A Peierls distortion of the Kondo lattice model on the triangular necklace at n = 1

Spin-½ electrons move on an infinite one-dimensional lattice with sites A, B, C, D, E and F in each cell. Each site i also has a localized spin ½, labelled i′. Each cell's bonds, with the far end's cell offset in brackets, are of three types:
  α (in triangles): A–B, A–C, D–E, D–F
  β (in triangles): B–C, E–F
  γ (backbone): A–D, D–A(1)
Coordination numbers are 4 for A and D, and 2 for B, C, E and F.

  H = −Σ_bonds t T_ij + Σ_sites J_K S_i·S_i′,

with T_ij = Σ_σ (c†_iσ c_jσ + h.c.), n_i = n_i↑ + n_i↓ and S_i the spin at i. Here t = 1 and J_K = 1.5. There is n = 1 electron per site, and e is the ground-state energy per site. A static distortion multiplies t by 1 + u on A–B and A–C, and by 1 − u on D–E and D–F, at an elastic cost Ku² per site, with |u| ≤ 1. For which K does the minimum of Φ = e(u) + Ku² provably lie at u ≠ 0, and where?

Bounds on e, Φ and |u| are rounded outwards (lower ones down, upper ones up), and the limits on K down. Gaps come from the printed numbers.

Lower bounds come from Anderson's argument. In a symmetry-averaged state equivalent terms have equal means, so one cell of H − μ Σ n_i has the same mean as any cluster operator h with the same total coefficient for each type of term. That mean is at least the lowest level of h over all particle numbers, or the sum of these if several clusters share h. The equivalent sites are A ~ D and B ~ C ~ E ~ F. At u ≠ 0 only the symmetries that keep the distortion count, so some types split. The coefficients are optimized on the sites A0 B0 C0 D0 (I) and A0 D0 E0 F0 (II), and then on A0 B0 C0 D0 E0 and A0 D0 E0 F0 A1, there with T_ij and S_i·S_j allowed on further pairs, in 6 s a point. Sites are named by position, so B1 is site B of cell 1. Upper bounds are from matrix-product states of bond dimension up to 56. The gap between the two is given relative to the energy 0.560 that the undistorted trial state gains over uncorrelated sites, filled at random so as to minimize just the on-site terms. At u = 0 these have energy −1.125.

At u = 0, with sites numbered from 1 as listed, the coefficients on four sites, at μ = 0.67, round to
  h on I = −2.12(T_12 + T_13)/2 − 1.06 T_23 − 1.06 T_14 + 1.59 S_1·S_1′ + 3.18(S_2·S_2′ + S_3·S_3′)/2 − 0.46 n_1 − 0.23 n_4 − 1.4(n_2 + n_3)/2.
  h on II = −1.88(T_23 + T_24)/2 − 0.94 T_34 − 0.94 T_12 + 1.41 S_2·S_2′ + 2.82(S_3·S_3′ + S_4·S_4′)/2 − 0.22 n_1 − 0.43 n_2 − 1.28(n_3 + n_4)/2.
With 0, 1, 2, … electrons the lowest levels are about 0.00, −3.66, −6.17, −7.43, −8.080, −8.057, −7.45, −6.14, −4.18 on I; 0.00, −3.26, −5.51, −6.65, −7.241, −7.239, −6.72, −5.58, −3.86 on II. The proved minima give e ≥ [−8.0796 − 7.2415 + 0.67 × 6]/6 ≥ −1.884.

At u = 0.5, the coefficients on four sites, at μ = 0.19, round to
  h on I = −3(T_12 + T_13)/2 − T_23 − 1.8 T_14 + 1.5 S_1·S_1′ + 3(S_2·S_2′ + S_3·S_3′)/2 + 1.1 S_4·S_4′ − 0.13 n_1 − 0.38(n_2 + n_3)/2 + 0.03 n_4.
  h on II = −(T_23 + T_24)/2 − T_34 − 0.2 T_12 + 0.4 S_2·S_2′ + 3(S_3·S_3′ + S_4·S_4′)/2 − 0.06 n_1 − 0.22 n_2 − 0.38(n_3 + n_4)/2.
The levels are about 0.00, −3.97, −6.81, −7.89, −8.366, −7.79, −6.19, −4.14, −0.96 on I; 0.00, −2.32, −3.64, −4.06, −4.192, −4.199, −3.95, −3.04, −1.32 on II. The proved minima give e ≥ [−8.3663 − 4.1988 + 0.19 × 6]/6 ≥ −1.905. A separate certificate, not shown, has less rounded coefficients, and its own minima over all particle numbers give −1.904.

The table's other lower bounds, including all those on 5 sites, come from separate certificates that are not shown. Unless stated otherwise, what follows uses the better lower bound in each row.
u | lower bound, 4 sites | lower bound, 5 sites | upper bound | gap
0 | −1.884 | −1.738 | −1.685 | 9.5%
0.1 | −1.885 | −1.782 | – | –
0.2 | −1.887 | −1.791 | −1.692 | 18%
0.3 | −1.891 | −1.805 | −1.703 | 18%
0.4 | −1.896 | −1.822 | −1.718 | 19%
0.5 | −1.904 | −1.842 | −1.736 | 19%
0.6 | −1.913 | −1.864 | −1.759 | 19%
0.8 | −1.943 | −1.918 | −1.815 | 18%
1 | −1.997 | −1.984 | – | –

The lattice distorts if some trial state has Φ below the lower bound at u = 0:
  u = 0.2: −1.692 is too high
  u = 0.3: −1.703 is too high
  u = 0.4: −1.718 is too high
  u = 0.5: −1.736 is too high
  u = 0.6: (−1.738 + 1.759)/0.6² proves it for K < 0.058
  u = 0.8: (−1.738 + 1.815)/0.8² proves it for K < 0.120
So u ≠ 0 for every K < 0.120. The bound from four sites would prove nothing. If the trial energy at u = 0 were exact, the limit would be 0.206.

A symmetry reverses u, and e is concave in u since H is linear in it. So between grid points e lies above the chords of the lower bounds. At K = 0.096 the best trial state has Φ ≤ −1.815 + 0.096 × 0.8² ≤ −1.753.
range of u | slope of the chord | Φ is at least | verdict
0 to 0.1 | −0.44 | −1.782 | possible
0.1 to 0.2 | −0.09 | −1.788 | possible
0.2 to 0.3 | −0.14 | −1.797 | possible
0.3 to 0.4 | −0.17 | −1.807 | possible
0.4 to 0.5 | −0.2 | −1.818 | possible
0.5 to 0.6 | −0.22 | −1.830 | possible
0.6 to 0.8 | −0.27 | −1.857 | possible
0.8 to 1 | −0.33 | −1.888 | possible
Solving for the crossings, and rounding outwards, leaves 0.03 ≤ |u| ≤ 1.

At K = 0.066, u = 0.8 gives Φ ≤ −1.772, which leaves 0.07 ≤ |u| ≤ 1. At K = 0.2, u = 0.6 gives Φ ≤ −1.687, which leaves every u. At K = 0.6, u = 0 gives Φ ≤ −1.685, which leaves |u| ≤ 0.52.